Hydrogen in a spherical cavity: Temple and Lehmann bounds

In atomic units, H = −½∇² − 1/r acts in the 3D continuum region r < 5, with ψ = 0 at r = 5. Enclose E, the lowest level with ℓ = 2. Levels are counted within that sector.

Bounds, including intermediate ones, are rounded outwards (lower ones down, upper ones up). Gaps and percentages come from the printed numbers.

If E < ρ ≤ E₂, the second level, then (H − E)(H − ρ) ≥ 0. That gives Temple's E ≥ ⟨H⟩ − variance/(ρ − ⟨H⟩) whenever ⟨H⟩ < ρ. Removing the wall at r = 5 lowers every level, to the Coulomb level n = 2 + 2 = 4, so E₂ ≥ −1²/(2·4²) = −0.03125. A share 0.18 of the kinetic energy holds −1/r above its level n = 3, −(1/18)/0.18. The other 0.82 sees the empty cavity, whose second level exceeds 1.654, so E₂ ≥ 0.82·1.654 − (1/18)/0.18 ≥ 1.047. The tangent 1/r ≤ (9/8)/r² + 2/9 turns the empty cavity's Bessel order 5/2 into 2. That function's second positive zero exceeds 8.417, so E₂ ≥ 8.417²/50 − 2/9 ≥ 1.194. Rounding down, take ρ = 1.19.

Put r = 5x and write the radial function as r² f(x). On 0 < x < 1,
  Hf = [−x f″ − 6f′ − 10f]/(50x).
The measure is x⁶ dx, and f needs f(1) = 0. The first three basis functions are
  f₁ = 1 − x,  Hf₁ = −(2/25)/x + 1/5
  f₂ = x − x²,  Hf₂ = −(3/25)/x + 2/25 + (1/5)x
  f₃ = x² − x³,  Hf₃ = −7/25 + (7/25)x + (1/5)x²
i, j | ⟨fᵢ, fⱼ⟩ | ⟨fᵢ, Hfⱼ⟩ | ⟨Hfᵢ, Hfⱼ⟩
1, 1 | 1/252 | 1/600 | 109/65625
1, 2 | 1/360 | 17/12600 | 139/75000
2, 2 | 1/495 | 1/840 | 859/393750
1, 3 | 1/495 | 1/900 | 89/45000
2, 3 | 1/660 | 103/99000 | 3/1250
3, 3 | 1/858 | 47/49500 | 223/82500

Alone, f₁ has ⟨H⟩ = 21/50 ≈ 0.420 and variance 0.2422. Subtracting 0.2422/0.77 ≈ 0.315 gives E ≥ 0.105.
The 2×2 secular equation 525ε² − 1040ε + 286 = 0 has roots 0.32997 and 1.6510 (rounded up), so E ≤ 0.32997. Lehmann's vector, which maximizes the Temple bound, is near
  f = 13f₁ − 10f₂ = 13 − 23x + 10x²,
  Hf = (4/25)/x + 9/5 − 2x,
with ⟨H⟩ = 6919/20850 ≈ 0.331847 and variance 0.002839. Subtracting 0.002839/0.8582 ≈ 0.003308 gives E ≥ 0.32853.
The 3×3 secular equation 87500ε³ − 464750ε² + 550550ε − 133991 = 0 has roots 0.32918, 1.2447 and 3.7377 (rounded up), so E ≤ 0.32918. Lehmann's vector is near
  f = 6f₁ − 7f₂ + 2f₃ = 6 − 13x + 9x² − 2x³,
  Hf = (9/25)/x + 2/25 − (21/25)x + (2/5)x²,
with ⟨H⟩ = 57057/173300 ≈ 0.329238 and variance 2.950e-4. Subtracting 2.950e-4/0.8608 ≈ 0.000343 gives E ≥ 0.328895.

More polynomials close the gap, which is given relative to Δ = E₂ − E ≈ 0.911:
functions | Ritz upper | Temple with Ritz's vector | Lehmann lower | gap/Δ | seconds
1 | 0.43 | 0.10 | 0.10 | 0.36 | 0.001
2 | 0.3300 | 0.3220 | 0.3285 | 0.0016 | 0.003
3 | 0.32918 | 0.32863 | 0.32892 | 2.9e-4 | 0.003
4 | 0.329119 | 0.329081 | 0.329108 | 1.2e-5 | 0.004
6 | 0.3291171435 | 0.3291171206 | 0.3291171345 | 9.9e-9 | 0.008

The lower bound that each floor gives, with three functions (the last is min Hψ/ψ for a polynomial with one node):
floor | ρ | Lehmann
free atom | −0.03125 | no bound
shared kinetic energy | 1.047 | 0.328868
inverse-square tangent | 1.194 | 0.328928
local energy | 1.239 | 0.328943
At ρ = 1.19, raising the lower bound from 0.32892 to 0.3291171345 closes 76% of the 3-function gap.

The sector's lowest level of H + g/r is concave in g, with slope ⟨1/r⟩. Local-energy bounds put it above 0.36349 at g = 0.1, above 0.29451 at g = −0.1 and below 0.32912 at g = 0. The two chords give 0.3437 ≤ ⟨1/r⟩ ≤ 0.3461. By the virial theorem the mean pressure on the wall is P = (2E + ⟨1/r⟩)/(500π), so 0.0006378 ≤ P ≤ 0.0006394, or about 19 GPa.